Partition function of an Ising antiferromagnet on a wheel of 10 spokes

Spins σ = ±1 on sites a to k have H = −ΣJσσ′ over 20 bonds.
J = −1: ab, ac, ad, ae, af, ag, ah, ai, aj, ak, bc, bk, cd, de, ef, fg, gh, hi, ij, jk
Bound ln Z at kT = 2.

Bounds are rounded outwards (lower ones down, upper ones up), and the gaps between them come from the printed numbers.

As a trial state, keep only the tree aj, bc, bk, cd, de, ef, fg, gh, hi, ij. Correlations multiply along it, with t = tanh(1/2) = 0.4621, so the other bonds' J⟨σσ⟩ are: ab via jihgfedc, t⁹; ac via jihgfed, −t⁸; ad via jihgfe, t⁷; ae via jihgf, −t⁶; af via jihg, t⁵; ag via jih, −t⁴; ah via ji, t³; ai via j, −t²; ak via jihgfedcb, −t¹⁰; jk via ihgfedcb, t⁹. Gibbs–Bogoliubov adds (−t² + t³ − t⁴ + t⁵ − t⁶ + t⁷ − t⁸ + 2t⁹ − t¹⁰)/T to 11 ln 2 + 10 ln cosh(1/2), so ln Z ≥ 8.753. Retuning the tree's correlations gives 8.770, with aj moving most, to −0.36.

If a random tree contains each bond with probability ρ, then H is the mean of tree models with couplings J/ρ, and convexity bounds ln Z from above. With the two trees
ae, ag, aj, bc, bk, cd, ef, gh, hi, jk
ab, ac, ad, af, ah, ai, ak, de, fg, ij
equally likely, ln Z ≤ 11 ln 2 + 10 ln cosh(1) ≤ 11.963. Over all 15,125 spanning trees, ρ is the effective resistance: 123/275 on ab, ac, ad, ae, af, ag, ah, ai, aj, ak; 152/275 on bc, bk, cd, de, ef, fg, gh, hi, ij, jk. That gives 11.986.

Any n sites can hold Σρ ≤ n − 1, and within that limit the best ρ evens out |J|/ρ. The densest part is the whole graph, with Σ|J| = 20 for ten tree bonds. So ln Z ≤ 11 ln 2 + 10 ln cosh(1) ≤ 11.963, whatever the signs.

Splitting Z by the relative signs of some spins merges them into one, which feels the sum of their fields. Each line bounds one branch's ln Z with its own best ρ, after any constant ΣJσσ′/T among the merged spins.
a = b: field −2c − d − e − f − g − h − i − j − 2k; −1/2 + 10 ln 2 + 9 ln cosh(19/18) ≤ 10.722
a = −b: field −d − e − f − g − h − i − j; 1/2 + 10 ln 2 + 7 ln cosh(13/14) + 2 ln cosh(1/2) ≤ 10.336
a = b = g: field −2c − d − e − 2f − 2h − i − j − 2k; −1 + 9 ln 2 + 8 ln cosh(9/8) ≤ 9.4948
a = b = −g: field −2c − d − e − i − j − 2k; 9 ln 2 + 6 ln cosh(1) + 2 ln cosh(1/2) ≤ 9.0813
a = −b = g: field −d − e − 2f − 2h − i − j; 9 ln 2 + 6 ln cosh(1) + 2 ln cosh(1/2) ≤ 9.0813
a = −b = −g: field −d − e − i − j; 1 + 9 ln 2 + 4 ln cosh(3/4) + 4 ln cosh(1/2) ≤ 8.7519
a = b = g = d: field −3c − 2e − 2f − 2h − i − j − 2k; −3/2 + 8 ln 2 + ln cosh(3/2) + 2 ln cosh(5/4) + 4 ln cosh(9/8) ≤ 8.3004
a = b = g = −d: field −c − 2f − 2h − i − j − 2k; −1/2 + 8 ln 2 + 4 ln cosh(9/8) + ln cosh(1) + 2 ln cosh(1/2) ≤ 7.8475
a = b = −g = d: field −3c − 2e − i − j − 2k; −1/2 + 8 ln 2 + ln cosh(3/2) + 4 ln cosh(1) + 2 ln cosh(1/2) ≤ 7.8760
a = b = −g = −d: field −c − i − j − 2k; 1/2 + 8 ln 2 + 3 ln cosh(1) + 3 ln cosh(1/2) ≤ 7.7069
a = −b = g = d: field −c − 2e − 2f − 2h − i − j; −1/2 + 8 ln 2 + 2 ln cosh(5/4) + 3 ln cosh(1) + 2 ln cosh(1/2) ≤ 7.8583
a = −b = g = −d: field c − 2f − 2h − i − j; 1/2 + 8 ln 2 + 4 ln cosh(1) + 3 ln cosh(1/2) ≤ 8.1407
a = −b = −g = d: field −c − 2e − i − j; 1/2 + 8 ln 2 + ln cosh(1) + 2 ln cosh(3/4) + 4 ln cosh(1/2) ≤ 7.4760
a = −b = −g = −d: field c − i − j; 3/2 + 8 ln 2 + 2 ln cosh(3/4) + 4 ln cosh(1/2) ≤ 8.0422
The table sums Z over these branches and those of further splits, giving each its own retuned tree for the lower bound. The spins are picked greedily for the upper bound, in an untimed search. Gaps are relative to ln Z − 11 ln 2, which by enumeration is 1.666.
spins merged | ln Z ≥ | ln Z ≤ | gap | time
ab | 8.949 | 11.241 | 138% | 0.1 s
abg | 9.128 | 10.524 | 84% | 0.2 s
abgd | 9.209 | 10.014 | 48% | 0.2 s
abgdi | 9.279 | 9.524 | 15% | 0.2 s
abgdie | 9.285 | 9.404 | 7.1% | 0.2 s
abgdiej | 9.291 | 9.292 | 0.060% | 0.1 s

Of ten rings of 3 bonds, all are frustrated; of ten rings of 4 bonds, none is frustrated. Enumeration gives the levels −10 (×4), −8 (×50), −6 (×180), −4 (×320), … and ln Z = 9.291. Bethe's choice ρ = 1 gives 10.027, which the bounds already show to be too high. At other temperatures, without branching, ln Z is bounded as follows.
T | tree ≥ | exact | reweighted ≤
8 | 7.70 | 7.76 | 7.94
4 | 7.92 | 8.12 | 8.83
1 | 11.79 | 12.71 | 20.88
1/2 | 21.38 | 21.61 | 40.70